A sum of squares for the transverse-field Ising model on the complete bipartite graph of 3 + 3 sites

Each site has a spin ½ with Pauli matrices X, Y, Z, and a string is a product of these. Enclose the lowest eigenvalue E₀ of
  (a) H = 2Z₁Z₄ + 2Z₁Z₅ + 2Z₁Z₆ + 2Z₂Z₄ + 2Z₂Z₅ + 2Z₂Z₆ + 2Z₃Z₄ + 2Z₃Z₅ + 2Z₃Z₆ − X₁ − X₂ − X₃ − X₄ − X₅ − X₆
  (b) H = 2Z₁Z₄ + 2Z₁Z₅ + 2Z₁Z₆ + 2Z₂Z₄ + 2Z₂Z₅ + 2Z₂Z₆ + 2Z₃Z₄ + 2Z₃Z₅ + 2Z₃Z₆ − 3X₁ − 3X₂ − 3X₃ − 3X₄ − 3X₅ − 3X₆
  (c) H = 3Z₁Z₄ + 3Z₁Z₅ + 3Z₁Z₆ + 3Z₂Z₄ + 3Z₂Z₅ + 3Z₂Z₆ + 3Z₃Z₄ + 3Z₃Z₅ + 3Z₃Z₆ − 2X₁ − 2X₂ − 2X₃ − 2X₄ − 2X₅ − 2X₆

Bounds are rounded outwards (lower ones down, upper ones up). Percentages come from the rounded numbers as printed.

(a) Giving each term its own lowest eigenvalue, E₀ ≥ −24. The aim is to write the energy as a constant plus squares A†A, whose means cannot be negative. H is unchanged by the site permutations (1 4 2 5 3 6) and (1 2). Average the ground state over the group that these generate, and write ≃ between operators that then have equal means. Then H ≃ 18Z₁Z₄ − 6X₁. In A†A, two strings with real coefficients leave a cross term only if they commute, and a relative factor i reverses that. Take
  A₁ = 3 + 3Z₃Z₄ − iY₃Z₄
    A₁†A₁ = 19 + 18Z₃Z₄ − 6X₃ ≃ 19 + 18Z₁Z₄ − 6X₁
Let W = A₁†A₁, and compare it with the energy term by term:
operator | coefficient in W | in H
Z₁Z₄ | 18 | 18
X₁ | −6 | −6
1 | 19 | 0
So H ≃ W − 19. As ⟨W⟩ ≥ 0, E₀ ≥ −19.

For an upper bound, take these blocks side by side (unnormalized, with Z = 1 on ↑):
  |↑↑↑⟩ + 7|↑↑↓⟩ + |↑↓↓⟩ + |↓↑↓⟩ on sites 1, 3 and 4, with ⟨X₁⟩ = ⟨X₃⟩ = ⟨X₄⟩ = 7/26, ⟨Z₁⟩ = ⟨Z₃⟩ = 25/26, ⟨Z₄⟩ = −25/26, ⟨Z₁Z₄⟩ = ⟨Z₃Z₄⟩ = −12/13
  |↑↑↓⟩ + |↑↓↑⟩ + 7|↑↓↓⟩ + |↓↓↓⟩ on sites 2, 5 and 6, with ⟨X₂⟩ = ⟨X₅⟩ = ⟨X₆⟩ = 7/26, ⟨Z₂⟩ = 25/26, ⟨Z₅⟩ = ⟨Z₆⟩ = −25/26, ⟨Z₂Z₅⟩ = ⟨Z₂Z₆⟩ = −12/13
A term's mean is the product of its parts' means in the blocks. This gives ⟨H⟩ = 2·(−12/13) + 2·(25/26)·(−25/26) + 2·(25/26)·(−25/26) + 2·(25/26)·(−25/26) + 2·(−12/13) + 2·(−12/13) + 2·(−12/13) + 2·(25/26)·(−25/26) + 2·(25/26)·(−25/26) − 7/26 − 7/26 − 7/26 − 7/26 − 7/26 − 7/26 = −6167/338 ≤ −18.2455.

Hence −19 ≤ E₀ ≤ −18.2455, a gap of 4.1% of the trial energy's depth below the spectrum's mean (at 0). Numerically (uncertified) E₀ ≈ −18.5024, so the lower bound has 66% of the slack.

(b) Term by term, E₀ ≥ −36. Average as before. Then H ≃ 18Z₁Z₄ − 18X₁. Take
  A₁ = 10 − 2Z₁Z₅ + 2Z₁Z₆ + 6Z₂Z₅ + 3Z₂Z₆ − 7X₂ + 2iY₂Z₄ − 3iY₂Z₅ + iZ₁Y₅ − iZ₃Y₅ − iY₁Z₆ + iY₂Z₆ − iZ₃Y₆ − 2Z₁Z₂ + 2Z₅Z₆
    A₁†A₁ = 228 − 56Z₁Z₅ + 20Z₁Z₆ + 98Z₂Z₅ + 90Z₂Z₆ − 170X₂ − 52Z₁Z₂ + 62Z₅Z₆ + 4Z₁Z₂Z₅Z₆ + 40Z₁X₂Z₅ − 4X₅ + 4Z₁Z₃X₅ + 4X₁Z₅Z₆ − 32Z₁X₂Z₆ − 4X₁ − 4Z₁Z₃X₆ + 24X₂Z₄Z₅ + 12Z₁Z₂X₅ − 12Z₂Z₃X₅ − 34X₂Z₅Z₆ + 12X₂Z₄Z₆ − 6Z₂Z₃X₆ + 28Z₂Z₄ − 12Z₄Z₅ + 4Z₁Y₂Z₄Y₅ − 4Y₂Z₃Z₄Y₅ − 4Y₁Y₂Z₄Z₆ + 4Z₄Z₆ − 4Y₂Z₃Z₄Y₆ − 8Z₁X₂Z₄ + 6Y₁Y₂Z₅Z₆ + 6Y₂Z₃Z₅Y₆ − 2Z₁Z₃ + 2Z₁Y₂Y₅Z₆ − 2Z₁Z₃Y₅Y₆ + 4Z₁X₅Z₆ + 2Y₁Z₃Y₅Z₆ − 2Y₂Z₃Y₅Z₆ + 2Y₅Y₆ − 4Z₃X₅Z₆ − 2Y₁Y₂ + 4X₁Z₂Z₆ − 4Z₃Z₅X₆ ≃ 228 + 180Z₁Z₄ − 178X₁ + 4Z₁Z₂Z₄Z₅ + 4Y₁Z₂Y₄Z₅
Let W = A₁†A₁:
operator | in W | in 10H
Z₁Z₄ | 180 | 180
X₁ | −178 | −180
Z₁Z₂Z₄Z₅ | 4 | 0
Y₁Z₂Y₄Z₅ | 4 | 0
1 | 228 | 0
So 10H ≃ W − 228 − 2X₁ − 4Z₁Z₂Z₄Z₅ − 4Y₁Z₂Y₄Z₅. As ⟨W⟩ ≥ 0 and no string's mean exceeds 1 in size, E₀ ≥ (−228 − 2 − 4 − 4)/10 = −119/5 = −23.8.

For an upper bound, take these blocks side by side:
  2|↑↑⟩ + |↑↓⟩ + 7|↓↑⟩ + 2|↓↓⟩ on sites 1 and 5, with ⟨X₁⟩ = ⟨X₅⟩ = 16/29, ⟨Z₁⟩ = −24/29, ⟨Z₅⟩ = 24/29, ⟨Z₁Z₅⟩ = −21/29
  2|↑↑⟩ + |↑↓⟩ + 7|↓↑⟩ + 2|↓↓⟩ on sites 2 and 4, with ⟨X₂⟩ = ⟨X₄⟩ = 16/29, ⟨Z₂⟩ = −24/29, ⟨Z₄⟩ = 24/29, ⟨Z₂Z₄⟩ = −21/29
  2|↑↑⟩ + |↑↓⟩ + 7|↓↑⟩ + 2|↓↓⟩ on sites 3 and 6, with ⟨X₃⟩ = ⟨X₆⟩ = 16/29, ⟨Z₃⟩ = −24/29, ⟨Z₆⟩ = 24/29, ⟨Z₃Z₆⟩ = −21/29
This gives ⟨H⟩ = 2·(−24/29)·(24/29) + 2·(−21/29) + 2·(−24/29)·(24/29) + 2·(−21/29) + 2·(−24/29)·(24/29) + 2·(−24/29)·(24/29) + 2·(−24/29)·(24/29) + 2·(−24/29)·(24/29) + 2·(−21/29) − 3·(16/29) − 3·(16/29) − 3·(16/29) − 3·(16/29) − 3·(16/29) − 3·(16/29) ≤ −22.4946.

Hence −23.8 ≤ E₀ ≤ −22.4946, a gap of 5.8% of the trial energy's depth below the spectrum's mean (at 0). Numerically E₀ ≈ −22.9312, so the lower bound has 67% of the slack.

(c) Term by term, E₀ ≥ −39. Average as before. Then H ≃ 27Z₁Z₄ − 12X₁. Take
  A₁ = 8 + 8Z₁Z₄ − 3X₁ − iZ₁Y₄ − iZ₂Y₄ − iY₃Z₅ + iZ₁Y₅ − iZ₂Y₅ + iY₁Z₆
    A₁†A₁ = 143 + 128Z₁Z₄ − 48X₁ − 16X₄ − 16Z₁Z₂X₄ + 16X₁Z₄Z₆ + 6Y₁Y₄ − 6Y₁Y₅ + 6Z₁Z₆ + 2Z₁Y₃Y₄Z₅ + 2Z₂Y₃Y₄Z₅ − 2Y₁Z₂Y₄Z₆ − 2Y₁Y₃Z₅Z₆ − 2Y₁Z₂Y₅Z₆ ≃ 143 + 134Z₁Z₄ − 64X₁ − 2Y₁Y₂Z₄Z₅
Let W = 3A₁†A₁:
operator | in W | in 16H
Z₁Z₄ | 3·134 = 402 | 432
X₁ | 3·(−64) = −192 | −192
Y₁Y₂Z₄Z₅ | 3·(−2) = −6 | 0
1 | 3·143 = 429 | 0
So 16H ≃ W − 429 + 30Z₁Z₄ + 6Y₁Y₂Z₄Z₅. Thus E₀ ≥ (−429 − 30 − 6)/16 = −465/16 = −29.0625.

For an upper bound, take these blocks side by side:
  |↑↑↑⟩ + 7|↑↑↓⟩ + |↑↓↓⟩ + |↓↑↓⟩ on sites 1, 3 and 4, with ⟨X₁⟩ = ⟨X₃⟩ = ⟨X₄⟩ = 7/26, ⟨Z₁⟩ = ⟨Z₃⟩ = 25/26, ⟨Z₄⟩ = −25/26, ⟨Z₁Z₄⟩ = ⟨Z₃Z₄⟩ = −12/13
  |↑↑↓⟩ + |↑↓↑⟩ + 7|↑↓↓⟩ + |↓↓↓⟩ on sites 2, 5 and 6, with ⟨X₂⟩ = ⟨X₅⟩ = ⟨X₆⟩ = 7/26, ⟨Z₂⟩ = 25/26, ⟨Z₅⟩ = ⟨Z₆⟩ = −25/26, ⟨Z₂Z₅⟩ = ⟨Z₂Z₆⟩ = −12/13
This gives ⟨H⟩ = 3·(−12/13) + 3·(25/26)·(−25/26) + 3·(25/26)·(−25/26) + 3·(25/26)·(−25/26) + 3·(−12/13) + 3·(−12/13) + 3·(−12/13) + 3·(25/26)·(−25/26) + 3·(25/26)·(−25/26) − 2·(7/26) − 2·(7/26) − 2·(7/26) − 2·(7/26) − 2·(7/26) − 2·(7/26) ≤ −28.1760.

Hence −29.0625 ≤ E₀ ≤ −28.1760, a gap of 3.1% of the trial energy's depth below the spectrum's mean (at 0). Numerically E₀ ≈ −28.3473, so the lower bound has 81% of the slack.